Which of P, Q, G, T1 and T2 are needed: 4 electrons in 6 orbitals of [H₂B···H···SiH₃]⁺ with H1 1.86 Å from B and 1.50 Å from Si

The reacting complex [H₂B···H···SiH₃]⁺, with H1 1.86 Å from B and 1.50 Å from Si, in a straight line. Bond lengths in Å: B–H3 1.16. We keep 4 electrons in 6 delocalized RHF/6-31G* orbitals, named by their main parts, and freeze the other 20. Filled in the mean field: 1 = σ(B–H1–Si) + σ(B–H3), 2 = σ(B–H1–Si) − σ(B–H3). Empty: 3 = σ*(H1–Si) + sp(B), 4 = p(B), 5 = σ*(H1–Si) − sp(B), 6 = σ*(B–H3).

H = Σ h_pq E_pq + ½ Σ (pq|rs)(E_pq E_rs − δ_qr E_ps), where E_pq = a_p†a_q + b_p†b_q, and a and b annihilate up and down electrons. Our bounds are for this finite model, defined by these rounded integrals, with h_pq = h_qp, (pq|rs) = (qp|rs) = (rs|pq) and all others zero. Repulsion integrals under 15 were replaced by their mean field. All energies are in millihartree.
h11 = −1996, h22 = −1836, h33 = −1496, h44 = −1500, h55 = −972, h66 = −1121, h12 = 33, h13 = −63, h15 = −25, h23 = −74, h25 = −137, h26 = −10, h35 = 214, h36 = −27, h56 = 42
(11|11) = 535, (11|22) = 336, (11|33) = 371, (11|44) = 403, (11|55) = 253, (11|66) = 530, (22|22) = 472, (22|33) = 339, (22|44) = 283, (22|55) = 403, (22|66) = 295, (33|33) = 405, (33|44) = 379, (33|55) = 300, (33|66) = 357, (44|44) = 481, (44|55) = 230, (44|66) = 411, (55|55) = 406, (55|66) = 211, (66|66) = 596
(12|12) = 108, (13|13) = 46, (14|14) = 40, (15|15) = 21, (16|16) = 106, (23|23) = 54, (25|25) = 82, (26|26) = 32, (34|34) = 27, (35|35) = 64, (36|36) = 29, (46|46) = 26
(11|12) = −108, (11|13) = 17, (11|23) = 55, (11|25) = 21, (11|26) = 18, (11|35) = −90, (11|36) = 29, (11|56) = −29, (22|12) = 75, (22|15) = 35, (22|23) = −36, (22|25) = 96, (22|35) = −25, (33|13) = 49, (33|16) = 49, (33|23) = 37, (33|25) = 21, (33|26) = −23, (33|35) = −72, (44|12) = −54, (44|13) = 41, (44|16) = 63, (44|23) = 64, (44|26) = −32, (44|35) = −97, (55|12) = 86, (55|15) = 25, (55|16) = 24, (55|23) = −46, (55|25) = 79, (66|12) = −137, (66|16) = −54, (66|23) = 76, (66|26) = 32, (66|35) = −95, (66|36) = 22, (66|56) = −30
(12|16) = 26, (12|23) = −47, (12|25) = 45, (12|35) = 28, (12|56) = 17, (13|15) = −16, (13|16) = 30, (13|23) = 15, (13|35) = −25, (14|34) = 17, (14|46) = 27, (15|16) = −15, (15|25) = 30, (16|26) = −53, (16|35) = −17, (16|36) = −23, (23|35) = −41, (25|35) = −21, (26|36) = 21

We want the energy E of the lowest singlet to within 0.7. In which order should the standard conditions be added, and which make others redundant? The variational 2-RDM (two-electron reduced density matrix) lower bound, or bootstrap, is a semidefinite program. Its unknowns are the one- and two-body moments (expectation values), and it minimizes ⟨H⟩ under conditions that the true state meets. The moments that it finds, the minimizer, need not be those of any state. They can be taken real, and averaged over spin rotations and the changes of orbitals' signs that leave H unchanged. They obey the sum rules ⟨N⟩ = 4, ⟨E_pq N⟩ = 4⟨E_pq⟩ and ⟨S²⟩ = 0, with ⟨b_p†a_q S₊⟩ = 0 since S₊ = Σ a_p†b_p annihilates a singlet. The usual conditions are ⟨O†O⟩ ≥ 0 for every O that removes two electrons (the P condition), adds two (Q) or moves one (G), and each splits into a singlet and a triplet block by the spin of O. We start with G alone. We leave aside doublet T2, which is by far the largest block. At each step we try several further conditions, and keep the cheapest that meets the target, or else the cheapest that gains at least three quarters as much as the best.

For orbital 1, say, α1 = a1†a1, β1 = b1†b1, α1′ = 1 − α1, n1 = E11, m1 = 2 − n1, S1 is its spin, and z1 and s1 project on zero and single occupation. A configuration lists the number of electrons in each orbital. The upper bound comes from a truncated configuration-interaction (CI) trial state, here CISD (up to two electrons moved from 220000), at −5554.188. Its main configurations, with their weights rounded down, are 220000 98.1%, 020002 0.35%, 200020 0.26%, 202000 0.24%, 110002 0.20%, 022000 0.18%. We build several such states with the help of full CI, which is affordable here, and pick one with a small error. Full CI also guides the search, by showing how much is left to gain. Numbers are computed in floating point unless they are called proved. Proved bounds are rounded outwards. Unproved energies and gains can be off by 1 in their last digit, as we round them so that they add up. Working uses the printed numbers, an expectation value given without working uses the unrounded moments, and a 0 may be a small number rounded.

Step 1. G alone gives −5571.742, which leaves a gap of 17.554. We show a few of the moments, rounded, in units of 10⁻³. We mostly pick ones that differ a lot from the trial state's, or that a test below depends on.
moment | meaning | trial state | minimizer
m2 | holes in orbital 2 | 15 | 43
n3 | electrons in orbital 3 | 12 | 45
m1m2 | holes in orbital 1 times holes in orbital 2 | 3 | 61
m1n6 | holes in orbital 1 times electrons in σ*(B–H3) | 21 | 40
m2n6 | holes in orbital 2 times electrons in σ*(B–H3) | 6 | 33
E32² | a pair from orbital 2 to orbital 3 | −98 | −252
E52² | a pair from orbital 2 to orbital 5 | −103 | −202
Against the trial state, the minimizer changes the terms of H that move no electrons by +21.41. Among the others, it saves most on moving a pair from orbital 2 to orbital 3 (−8.29), then a pair from orbital 2 to orbital 5 (−8.10), then a pair from orbital 1 to σ*(B–H3) (−7.74).
With K = n3 + n4 + n5 + n6 electrons excited, ⟨K(K − 1)⟩/⟨K⟩ would be 1 for double excitations alone. It is 0.99 in the trial state and 2.36 in the minimizer, whose excitations come in larger bunches.

To find the numbered tests, we scan thousands of simple inequalities at the minimizer, and pick a few that it breaks, favouring short ones with a large estimated gain.

(1) This tests the amplitude for moving an electron from orbital 1 to orbital 2 with the P operators u = a1a6 and v = a2a6.
⟨u†u⟩ = ⟨α1α6⟩ = ⟨α6 − α1′α6⟩ = 7 − 10 = −3, which is already impossible
⟨v†v⟩ = ⟨α2α6⟩ = ⟨α6 − α2′α6⟩ = 7 − 8 = −1, which is already impossible
⟨u†v⟩ = ⟨a2†a1α6⟩ = 2
For O = 2u − v, ⟨O†O⟩ = 4(−3) + (−1) − 4(2) = −21, which is impossible. The trial state gives 1.

(2) This tests the amplitude for moving a pair from orbital 2 to orbital 3 with the Q operators u = a2†b2†, v = a3†b3† and w = a5†b5†.
⟨u†u⟩ = ⟨α2′β2′⟩ = 21
⟨v†v⟩ = ⟨α3′β3′⟩ = ⟨1 − α3 − β3 + α3β3⟩ = 1000 − 22 − 22 + 20 = 976
⟨w†w⟩ = ⟨α5′β5′⟩ = ⟨1 − α5 − β5 + α5β5⟩ = 1000 − 7 − 7 + 7 = 993
⟨u†v⟩ = ⟨a3†b3†b2a2⟩ = −126
⟨u†w⟩ = ⟨a5†b5†b2a2⟩ = −101
⟨v†w⟩ = ⟨a5†b5†b3a3⟩ = −1
For O = 9u + v + w, ⟨O†O⟩ = 81(21) + 976 + 993 + 18(−126) + 18(−101) + 2(−1) = −418, which is impossible. The trial state gives 637.

Erdahl's T1 condition is ⟨O†O + OO†⟩ ≥ 0 for any sum O of products of three annihilators. The three-body terms cancel. T2 is like T1, but for products of a creator followed by two annihilators. Doublet or quartet limits O to that spin.
A condition's cost is its number of Lagrange multipliers: one for an equation or inequality, and r(r + 1)/2 for each spin block with r rows, which makes 2034 for P, Q and G. Its least eigenvalue is that of its matrix at the current minimizer, in the moments' units, with a row for each distinct product of operators. Its gain is the rise in the bound when we add it and solve again.
condition | cost | least eigenvalue | gain
singlet P | 231 | −65 | 12.216
triplet P | 120 | −5.2 | 5.286
singlet Q | 231 | −40 | 4.413
triplet Q | 120 | 2.9 | 0.000
doublet T1 | 2485 | −37 | 11.945
quartet T1 | 210 | −2.8 | 0.576
quartet T2 | 4095 | −21 | 14.622
We keep singlet P, and the gap falls to 5.338.

Step 2. The unit is now 10⁻⁴.
moment | meaning | trial state | minimizer
m2 | holes in orbital 2 | 147 | 280
n3 | electrons in orbital 3 | 117 | 291
z1 | orbital 1 empty | 90 | 133
m2n5 | holes in orbital 2 times electrons in orbital 5 | 122 | 187
E32² | a pair from orbital 2 to orbital 3 | −980 | −1625
⟨K(K − 1)⟩/⟨K⟩ is 1.55, against 0.99 in the trial state.

(3) This tests the amplitude for moving a pair from orbital 2 to orbital 3 with the T1 operators u = a2b2a5, v = a1b2a5 and w = a3b3a5, writing (u,v) for ⟨u†v + vu†⟩.
(u,u) = ⟨α2β2α5 + α2′β2′α5′⟩ = ⟨α5 + α2′β2′ − α2′α5 − β2′α5⟩ = 49 + 91 − 49 − 44 = 47
(v,v) = ⟨α1β2α5 + α1′β2′α5′⟩ = ⟨α5 + α1′β2′ − α1′α5 − β2′α5⟩ = 49 + 80 − 30 − 44 = 55
(w,w) = ⟨α3β3α5 + α3′β3′α5′⟩ = ⟨1 − α3 − β3 − α5 + α3β3 + α3α5 + β3α5⟩ = 10000 − 145 − 145 − 49 + 126 + 16 + 18 = 9821
(u,v) = ⟨−a2†a1β2′ + a2†a1α5⟩ = −25 + (−9) = −34
(u,w) = ⟨a3†b3†b2a2⟩ = −812
(v,w) = ⟨a3†b3†b2a1⟩ = −125
For O = 13u + 6v + w, (O,O) = 169(47) + 36(55) + 9821 + 156(−34) + 26(−812) + 12(−125) = −8172, which is impossible. The trial state gives 1314.

(4) This tests the amplitude for moving an electron from orbital 1 to orbital 2 with the T2 operators u = b1†a1a2, v = b6†a1a6 and w = b1†a1a6.
(u,u) = ⟨α1β1′α2 + α1′β1α2′⟩ = ⟨β1′ − α1′β1′ + α1′α2′ − β1′α2′⟩ = 166 − 133 + 44 − 80 = −3, which is already impossible
(v,v) = ⟨α1α6β6′ + α1′α6′β6⟩ = ⟨α6 − α1′α6 + α1′β6 − α6β6⟩ = 73 − 70 + 67 − 69 = 1
(w,w) = ⟨α1β1′α6 + α1′β1α6′⟩ = ⟨α1′ − α1′β1′ − α1′α6 + β1′α6⟩ = 166 − 133 − 70 + 67 = 30
(u,v) = ⟨−a2†b6†b1a6⟩ = 5
(u,w) = ⟨−a6†a2α1′ + a6†a2β1′⟩ = −15 + 20 = 5
(v,w) = ⟨b6†b1α1′ − b6†b1α6⟩ = −9 − 2 = −11
For O = 4u − 3v − w, (O,O) = 16(−3) + 9(1) + 30 − 24(5) − 8(5) + 6(−11) = −235, which is impossible. The trial state gives 109.

condition | cost | least eigenvalue | gain
triplet P | 120 | −20 | 1.016
singlet Q | 231 | −116 | 1.988
triplet Q | 120 | 32 | 0.000
doublet T1 | 2485 | −132 | 4.231
quartet T1 | 210 | −5.6 | 0.027
quartet T2 | 4095 | −110 | 3.206
We keep doublet T1, and the gap falls to 1.107.

Step 3. The unit is now 10⁻⁵.
moment | meaning | trial state | minimizer
z1 | orbital 1 empty | 896 | 1072
m1m2 | holes in orbital 1 times holes in orbital 2 | 336 | 1254
m1n6 | holes in orbital 1 times electrons in σ*(B–H3) | 2149 | 2344
m2n4 | holes in orbital 2 times electrons in p(B) | 15 | 497
E41² | a pair from orbital 1 to p(B) | −7692 | −9347
⟨K(K − 1)⟩/⟨K⟩ is 1.47, against 0.99 in the trial state.

(5) This tests the amplitude for moving an electron from orbital 1 to orbital 2 with the P operators u = a1a6, v = a2a6 and w = a2a3.
⟨u†u⟩ = ⟨α1α6⟩ = ⟨α6 − α1′α6⟩ = 689 − 590 = 99
⟨v†v⟩ = ⟨α2α6⟩ = ⟨α6 − α2′α6⟩ = 689 − 243 = 446
⟨w†w⟩ = ⟨α2α3⟩ = ⟨α3 − α2′α3⟩ = 711 − 406 = 305
⟨u†v⟩ = ⟨a2†a1α6⟩ = 246
⟨u†w⟩ = ⟨a1†a6†a3a2⟩ = 73
⟨v†w⟩ = ⟨a6†a3 − a6†a3α2′⟩ = 253 − (−16) = 269
For O = 3u − 2v + w, ⟨O†O⟩ = 9(99) + 4(446) + 305 − 12(246) + 6(73) − 4(269) = −610, which is impossible. The trial state gives 108.

(6) An odd number of electrons in orbital 2 leaves a net spin. With Y = m2 − 1 and T = 2 S1 + S2, Y + 2Tz is odd, so its square is at least 1, and averaging over rotations gives 3Y² + 4T² ≥ 3.
⟨Y²⟩ = ⟨1 − m2 + 2 z2⟩ = 100000 − 1773 + 2(715) = 99657
⟨T²⟩ = ⟨3 s1 + ¾ s2 + 4 S1·S2⟩ = 3(223) + ¾(344) + 4(−187) = 179
⟨3Y² + 4T² − 3⟩ = 3(99657) + 4(179) − 300000 = −313, which is impossible. The trial state gives 130.

condition | cost | least eigenvalue | gain
triplet P | 120 | −52 | 0.302
singlet Q | 231 | 31 | 0.000
triplet Q | 120 | 214 | 0.000
quartet T1 | 210 | 0.03 | 0.000
quartet T2 | 4095 | −94 | 0.686
The last addition has cut the gain of singlet Q from 1.988 to 0.000. We keep quartet T2, and the gap falls to 0.421.

That meets the target. Have later blocks made earlier ones redundant? We try without each, as long as one of P, Q and G stays whole to keep the moments bounded.
without | cost saved | gap
singlet P | 231 | 1.071
doublet T1 | 2485 | 2.132
quartet T2 | 4095 | 1.107
The target needs each of these.

T2′ extends T2 by letting each of its two squares add its own single annihilators, on any of the same orbitals, to O.
We are left with singlet G, triplet G, singlet P, doublet T1 and quartet T2, which cost 8143 and leave 0.421. For comparison, P, Q and G leave 2.010, and all nine blocks leave 0.411. Adding all of T2′ to those, at a cost of 30201, would leave 0.333.

For the conditions that we kept, the Lagrange multipliers write H as a constant plus terms with nonnegative expectation values (a sum-of-squares certificate, too long to print). Rounding them and the trial state, checking in exact arithmetic and rounding the result outwards proves −5554.610 ≤ E ≤ −5554.188.
Evaluating the certificate in the trial state shows where the remaining gap is, rounded so as to add up: 0.057 in singlet G, 0.012 in triplet G, 0.141 in singlet P, 0.078 in doublet T1 and 0.133 in quartet T2. Full CI gives −5554.509, so 0.321 of the gap is the trial state's own error.